A ladder of bounds on the lowest ¹Σ⁺, ³Σ⁺ and ³Π levels of BLiH⁷⁺ (line with spacings R and 2R, R = 0.8 bohr)

Two electrons move in the continuum around fixed nuclei: B, H and Li lie on a line in that order, with spacings R and 2R, where R = 0.8. In atomic units Ĥ = h₁ + h₂ + 1/r₁₂, with h = −∇²/2 − 5/r_B − 1/r_H − 3/r_Li. Energies omit the nuclear repulsion, 5/0.8 + 3/1.6 + 15/2.4 = 14.375. The point group is C∞v, of whose rotations about the z axis only multiples of 45° are used to sort the states. In each of the sectors ¹Σ⁺ (totally symmetric), ³Σ⁺ and ³Π (transforming like x), the levels are E₀ ≤ E₁ ≤ …, with each multiplet counted once. Enclose E₀.

Bounds are rounded outwards (lower ones and ρ down, upper ones up). Percentage gaps come from the printed numbers.

The simplest bound unites the centres. With the hydrogen-like g_A = −∇²/2 − 9/r_A, h = (5/9)g_B + (1/9)g_H + (1/3)g_Li, so dropping the repulsion and filling each g's shells gives at least −81 for singlets (1s²) and −50.625 for triplets (1s 2s). The states of h below −1.87 are counted by the eigenvalues above 1 of its Birman–Schwinger kernel. Expanding that in 1950 Sturmians, with a bound on the rest, shows that eigenvalue number 30 is at most 0.982, so there are only 29: 11×σ + 5×π + 3×δ + φ. Gaussian orbitals |i⟩ approximate those, and 2×π + 5×σ more allow for correlation. Bounds on their residuals prove h ≥ Σ eᵢ|i⟩⟨i| − 1.87(1 − P), where P projects on all 38. These are the main ones used below, with their radius about the centre of charge, their mean inverse distance from each kind of centre (which shows where they sit) and their e:

orbital | √⟨r²⟩ | ⟨1/r_B⟩ | ⟨1/r_H⟩ | ⟨1/r_Li⟩ | e
1σ | 0.940 | 4.99 | 1.28 | 0.42 | −15.025
2σ | 1.50 | 0.49 | 0.76 | 2.75 | −7.309
3σ | 0.926 | 1.31 | 1.89 | 0.87 | −6.440
1π | 1.23 | 1.31 | 1.02 | 0.44 | −5.337
4σ | 1.7 | 1.32 | 0.75 | 0.36 | −4.853
2π | 1.6 | 0.61 | 0.71 | 0.76 | −3.792
5σ | 1.4 | 0.86 | 0.94 | 1.00 | −3.729
3π | 2.2 | 0.63 | 0.65 | 0.50 | −2.869
4π | 2.2 | 0.61 | 0.55 | 0.53 | −2.780

¹Σ⁺ has 16·17/2 (σ⊗σ) + 7·8/2 (π⊗π) + 3·4/2 (δ⊗δ) + 1·2/2 (φ⊗φ) = 171 configurations. ³Σ⁺ has 16·15/2 (σ⊗σ) + 7·6/2 (π⊗π) + 3·2/2 (δ⊗δ) = 144 configurations. ³Π has 16·7 (σ⊗π) + 7·3 (π⊗δ) + 3·1 (δ⊗φ) = 136 configurations. Without repulsion a configuration has its bare energy, the sum of its e. A state with an electron outside P is only known to lie above −15.025 − 1.87 = −16.895, a ceiling on every bound from these orbitals. Bazley's projection restores part of the repulsion: by Cauchy–Schwarz, 1/r₁₂ is at least the operator that is (Q r₁₂ Q)⁻¹ on a set Q of configurations and 0 elsewhere, so that replacement lowers every level.

Alone in Q, a configuration is lifted by 1/⟨r₁₂⟩, which is less than its true ⟨1/r₁₂⟩, while the others stay at their bare energies. The lowest few are:

sector | configuration | bare | ⟨r₁₂⟩ | bare + 1/⟨r₁₂⟩ | ⟨1/r₁₂⟩
¹Σ⁺ | (1σ)² | −15.025 − 15.025 = −30.050 | 0.4384 | −27.77 | 3.12
¹Σ⁺ | 1σ 2σ | −15.025 − 7.309 = −22.334 | 2.269 | −21.89 | 0.492
¹Σ⁺ | 1σ 3σ | −15.025 − 6.440 = −21.465 | 1.113 | −20.57 | 1.31
¹Σ⁺ | 1σ 4σ | −15.025 − 4.853 = −19.878 | 1.097 | −18.97 | 1.28
³Σ⁺ | 1σ 2σ | −15.025 − 7.309 = −22.334 | 2.272 | −21.89 | 0.480
³Σ⁺ | 1σ 3σ | −15.025 − 6.440 = −21.465 | 1.164 | −20.61 | 1.08
³Σ⁺ | 1σ 4σ | −15.025 − 4.853 = −19.878 | 1.130 | −18.99 | 1.06
³Σ⁺ | 1σ 5σ | −15.025 − 3.729 = −18.754 | 1.746 | −18.18 | 0.751
³Π | 1σ 1π | −15.025 − 5.337 = −20.362 | 1.026 | −19.39 | 1.18
³Π | 1σ 2π | −15.025 − 3.792 = −18.817 | 2.036 | −18.33 | 0.595
³Π | 1σ 3π | −15.025 − 2.869 = −17.894 | 2.029 | −17.40 | 0.621
³Π | 1σ 4π | −15.025 − 2.780 = −17.805 | 2.246 | −17.36 | 0.571

With Q made of all configurations of the lowest orbitals (35 s in all), each sector's first two levels are bounded as follows:

orbitals | size of Q in ¹Σ⁺ | E₀ ≥ | E₁ ≥ | size of Q in ³Σ⁺ | E₀ ≥ | E₁ ≥ | size of Q in ³Π | E₀ ≥ | E₁ ≥
1 | 1 | −27.769 | −22.334 | 0 | −22.334 | −21.465 | 0 | −20.362 | −18.817
2 | 3 | −27.768 | −21.893 | 1 | −21.894 | −21.465 | 0 | −20.362 | −18.817
3 | 6 | −27.733 | −21.882 | 3 | −21.885 | −20.537 | 0 | −20.362 | −18.817
5 | 7 | −27.727 | −21.882 | 3 | −21.885 | −20.537 | 3 | −19.386 | −18.817
8 | 13 | −27.685 | −21.882 | 7 | −21.884 | −20.528 | 8 | −19.367 | −18.302
12 | 25 | −27.666 | −21.879 | 16 | −21.881 | −20.487 | 14 | −19.365 | −18.301
18 | 47 | −27.652 | −21.879 | 34 | −21.881 | −20.481 | 36 | −19.339 | −18.283
29 | 88 | −27.644 | −21.878 | 68 | −21.880 | −20.474 | 73 | −19.335 | −18.275
34 | 113 | −27.579 | −21.878 | 90 | −21.879 | −20.463 | 108 | −19.293 | −18.259
38 | 171 | −27.369 | −21.875 | 144 | −21.877 | −20.423 | 136 | −19.281 | −18.256

For a normalized ψ of K symmetrized correlated Gaussians, λ = ⟨Ĥ⟩ is an upper bound and r = (Ĥ − λ)ψ is the residual. If λ < ρ ≤ E₁, then (Ĥ − E₀)(Ĥ − ρ) ≥ 0, which gives Temple's E₀ ≥ λ − ‖r‖²/(ρ − λ). Even with half its kinetic energy, h is certified to stay above −32. So with T the electrons' kinetic energy and any s > 0, Ĥ + c ≥ (T + s)/2 for c = 64 + s/2. Dividing the product by Ĥ + c discounts the residual's short wavelengths, and gives the weighted bound E₀ ≥ λ − μ(ρ + c)/(ρ − λ) for a certified μ ≥ 2⟨r|(T + s)⁻¹|r⟩. Both norms are rounded up far enough to cover the rounding of λ.

¹Σ⁺ has ρ = −21.875, s = 20 and c = 74:

K | λ | ‖r‖² | μ | Temple's bound | weighted bound | seconds
2 | −26.536 | 298 | 1.11 | −90.5 | −38.950 | 0.1
4 | −26.930 | 206 | 0.300 | −67.7 | −30.024 | 0.2
8 | −27.045 | 104 | 0.0598 | −47.2 | −27.648 | 0.4
16 | −27.0687 | 33.2 | 0.00655 | −33.47 | −27.1345 | 0.9
32 | −27.07170 | 17.2 | 0.000673 | −30.39 | −27.07846 | 2.0
64 | −27.071958 | 5.07 | 4.57×10⁻⁵ | −28.048 | −27.072417 | 5.4
128 | −27.0719745 | 3.06 | 2.93×10⁻⁶ | −27.661 | −27.0720039 | 16

In the last row ρ − λ = 5.1969745, so the weighted bound subtracts 2.93×10⁻⁶·52.125/5.1969745 ≤ 0.0000294.

³Σ⁺ has ρ = −20.423, s = 20 and c = 74:

K | λ | ‖r‖² | μ | Temple's bound | weighted bound | seconds
4 | −21.557 | 150 | 0.443 | −153.9 | −42.487 | 0.2
8 | −21.781 | 98.3 | 0.115 | −94.2 | −26.319 | 0.4
16 | −21.843 | 61.3 | 0.0275 | −65.1 | −22.881 | 1.0
32 | −21.855 | 25.2 | 0.00396 | −39.5 | −22.004 | 2.3
64 | −21.8572 | 11.1 | 0.000444 | −29.60 | −21.8738 | 5.0
128 | −21.85740 | 3.73 | 2.86×10⁻⁵ | −24.46 | −21.85847 | 15
256 | −21.857415 | 2.09 | 3.90×10⁻⁶ | −23.32 | −21.857561 | 51

In the last row ρ − λ = 1.434415, so the weighted bound subtracts 3.90×10⁻⁶·53.577/1.434415 ≤ 0.000146.

³Π has ρ = −18.256, s = 20 and c = 74 (its Gaussians also reach ³Φ, which Bazley's bound puts above −16.895):

K | λ | ‖r‖² | μ | Temple's bound | weighted bound | seconds
4 | −19.091 | 127 | 0.237 | −171.2 | −34.913 | 0.3
8 | −19.206 | 70.4 | 0.0484 | −93.4 | −22.047 | 0.6
16 | −19.239 | 31.4 | 0.0138 | −51.2 | −20.022 | 1.4
32 | −19.246 | 17.6 | 0.00264 | −37.1 | −19.395 | 3.3
64 | −19.2480 | 6.83 | 0.000377 | −26.14 | −19.2692 | 8.2
128 | −19.24820 | 3.13 | 8.44×10⁻⁵ | −22.41 | −19.25295 | 24
256 | −19.24823 | 2.84 | 2.56×10⁻⁵ | −22.12 | −19.24967 | 81

In the last row ρ − λ = 0.99223, so the weighted bound subtracts 2.56×10⁻⁵·55.744/0.99223 ≤ 0.00144.

Here are the lower bounds together. In brackets is each one's gap to the best upper bound, relative to the ionization energy (the ion's ground energy, from a separate trial function, less this level's upper bound: −15.016 + 27.071 = 12.055 for ¹Σ⁺, −15.016 + 21.857 = 6.841 for ³Σ⁺, −15.016 + 19.248 = 4.232 for ³Π).

method | ¹Σ⁺ | ³Σ⁺ | ³Π
united centres | −81 (447%) | −50.625 (421%) | −50.625 (741%)
bare | −30.050 (25%) | −22.334 (7.0%) | −20.362 (26%)
Bazley, one configuration | −27.769 (5.8%) | −21.894 (0.53%) | −19.388 (3.3%)
Bazley, 38 orbitals | −27.369 (2.5%) | −21.877 (0.29%) | −19.281 (0.77%)
Temple | −27.661 (4.9%) | −23.32 (21%) | −22.12 (68%)
weighted | −27.0720039 (0.00024%) | −21.857561 (0.0021%) | −19.24967 (0.034%)
E₀ ∈ | [−27.0720039, −27.0719745] | [−21.857561, −21.857415] | [−19.24967, −19.24823]

³Σ⁺ − ¹Σ⁺ is in [5.2144135, 5.2145889], and the first row whose bound on ³Σ⁺ proves that order is "bare". ³Π − ¹Σ⁺ is in [7.8223045, 7.8237739], and the first row whose bound on ³Π proves that order is "bare". Adding 14.375 for the centres puts ¹Σ⁺ above −12.698, at least 9.274 above separated ground-state B³⁺ + Li³⁺ + H⁺ (at most −(5 − 5/16)² ≤ −21.972, by a screened 1s² trial function). Adding 14.375 for the centres puts ³Σ⁺ above −7.483, at least 9.517 above separated ground-state B⁴⁺ + Li²⁺ + H⁺ (−25/2 − 9/2 = −17). The lowest triplet is ³Σ⁺, as the same methods give ³Π ≥ −19.24967, ³Δ ≥ −17.557 and at least −16.895 in every other sector. The last trial functions have these means, which are not bounds (Σ runs over the electrons, and equivalent centres are averaged):

state | kinetic energy | r₁₂ | 1/r₁₂ | Σ1/r_B | Σ1/r_H | Σ1/r_Li
¹Σ⁺ | 21.953 | 0.484 | 2.805 | 9.347 | 2.573 | 0.841
³Σ⁺ | 16.776 | 2.35 | 0.445 | 5.436 | 1.962 | 3.312
³Π | 14.994 | 1.19 | 1.026 | 6.076 | 2.247 | 0.881